The saturation field of the Kondo lattice model on the square lattice with flux π

Spin-½ electrons move on an infinite two-dimensional lattice with sites A and B in each cell. Each site i also has a localized spin ½, labelled i′. Each cell's bonds, with the far end's cell offset in brackets, are of two types:
  α: A–B, B–A(1,0), with t = 1
  β: A–A(0,1), with t = 1; B–B(0,1), with t = −1
Each site has four bonds.

  H = −Σ_bonds t T_ij + Σ_sites J_K S_i·S_i′,

with T_ij = Σ_σ (c†_iσ c_jσ + h.c.), n_i = n_i↑ + n_i↓ and S_i the spin at i. Here J_K = 4. There is n = 1 electron per site. A field adds −ω times the total Sᶻ. What is the least ω = ω_c at which the state with all spins up is a ground state?

Bounds are rounded outwards (lower ones down, upper ones up), and Lanczos's values of Δ up; a tiny safety margin can shift even round values. Percentages come from the printed bounds.

A lower bound on ω_c. The polarized state cannot hop, and is an eigenstate of H with energy 1 per site. If one flipped spin changes H by Δ, a dilute gas of them wins for ω < −Δ. Apply 3 S⁻_A − S⁻_A′ − 3 S⁻_B + S⁻_B′, summed over the cells R with phase exp(ik·R) at k = (0, π). Lanczos's recursion from this state has the diagonal elements −3.2, −242/265, ≈−2.6963, ≈−1.7118, ≈−1.9765 and squared couplings 16.96, 14380/2809, ≈8.0012, ≈10.822. Numbers marked ≈ are rounded from exact fractions, which the later steps use. Two vectors give Δ = −109/53 − √(91809/70225 + 16.96) ≤ −6.3306, and further ones −6.8276, −7.0709 and −7.2802.
A larger basis has every configuration, up to translation, that H reaches in a few steps from a flip within one site. With 124 of them, the lowest Δ is about −7.336 at k = (0, 0), −7.396 at (0, π), −7.153 at (π/2, 0), −6.769 at (2π/3, 2π/3), −6.727 at (π, 0), −6.183 at (π, π/2) and −6.891 at (π, π). At k = (0, π) the proved bounds are:
steps | configurations | ω_c is at least
1 | 12 | 6.4721
2 | 28 | 6.8284
3 | 52 | 7.1231
4 | 84 | 7.2857
6 | 172 | 7.4606
9 | 364 | 7.5608
12 | 628 | 7.6005
The flip can also fall apart. A hole at k = (0, 0) changes H by at most −3.8284, and a distant down electron at k = (0, 0) by at most −3.8284, so ω_c ≥ 7.6568, which is better.

An upper bound. Spread the terms of one cell of H − ωSᶻ over equivalent places in a cluster operator h, or in several (I, II, …). The whole is then a positive sum of symmetric copies of these, so if all spins up is lowest in each, it is an exact ground state. The table has the least ω for which this was proved, with each type of term's total shared equally and with the shares optimized. In equal sharing, each of several clusters counts once for every symmetric copy that it has per cell. All sites are equivalent. Symmetries may change signs of c, so within a type a hopping on a bond of opposite t counts with a minus sign. Sites are named by position, so B10 is site B of cell (1,0).
row | sites | bonds | equal weights | optimized | excess over 7.6568 | seconds
(a) | A00 B00; A00 A01 | 1α; 1β | 10.247 | 10.247 | 34% | 0.1
(b) | A00 B00 A01 | 1α 1β | 10.663 | 10.168 | 33% | 0.2
(c) | A00 B00 A01 B01 | 2α 2β | 8.001 | 8.001 | 4.5% | 0.5
(d) | A00 B00 B01 A10 | 2α 1β | 11.952 | 10.128 | 32% | 0.8

Row (a), with sites numbered from 1 as listed, has bonds α 12 in I and β 12 in II. At ω = 10.25, take
  h on I = −2 T_12 + 4(S_1·S_1′ + S_2·S_2′)/2 − 10.25(Sᶻ_1 + Sᶻ_2)/2 − 10.25(Sᶻ_1′ + Sᶻ_2′)/2.
  h on II = −2 T_12 + 4(S_1·S_1′ + S_2·S_2′)/2 − 10.25(Sᶻ_1 + Sᶻ_2)/2 − 10.25(Sᶻ_1′ + Sᶻ_2′)/2.
All spins up has −9.25 and −9.25. With Sᶻ lower by ½, 1, 3/2, … the lowest levels exceed that by about 0.06, 0.002, 3.54, 4.64, 8.67, 10.25, 15.44, 20.50 on I; 0.06, 0.002, 3.54, 4.64, 8.67, 10.25, 15.44, 20.50 on II. So ω_c ≤ 10.25. The table's 10.247 has a separate certificate, not shown, with less rounded coefficients.

Row (b) has bonds α 12, β 13. At ω = 10.17, take
  h = −2 T_12 − 2 T_13 + 5.076 S_1·S_1′ + 1.462 S_2·S_2′ + 1.462 S_3·S_3′ − 10.851 Sᶻ_1 − 4.744 Sᶻ_2 − 4.745 Sᶻ_3 − 12.887 Sᶻ_1′ − 3.726 Sᶻ_2′ − 3.727 Sᶻ_3′.
All spins up has −18.34. The levels exceed that by about 0.06, 0.001, 1.87, 2.93, 5.51, 6.70, 9.65, 12.42, 18.38, 22.64, 32.51, 40.68. So ω_c ≤ 10.17. The table's 10.168 has a separate certificate.

Row (c) has bonds α 12 34, β 13 24. At ω = 8.01, take
  h = −2(T_12 + T_34)/2 − T_13 + T_24 + 4(S_1·S_1′ + S_3·S_3′)/2 + 4(S_2·S_2′ + S_4·S_4′)/2 − 8.01(Sᶻ_1 + Sᶻ_3)/2 − 8.01(Sᶻ_2 + Sᶻ_4)/2 − 8.01(Sᶻ_1′ + Sᶻ_3′)/2 − 8.01(Sᶻ_2′ + Sᶻ_4′)/2.
All spins up has −14.02. The levels exceed that by about 0.09, 0.005, 0.09, 0.02, 2.37, 3.24, 5.53, 6.53, 9.54, 11.25, 14.39, 16.04, 20.12, 24.04, 28.12, 32.04. So ω_c ≤ 8.01. The table's 8.001 has a separate certificate.

Result: 7.6568 ≤ ω_c ≤ 8.001. So no larger complex can lie more than 0.3442 per flip below the best of the trial states. The upper bound comes from the separate certificate for row (c).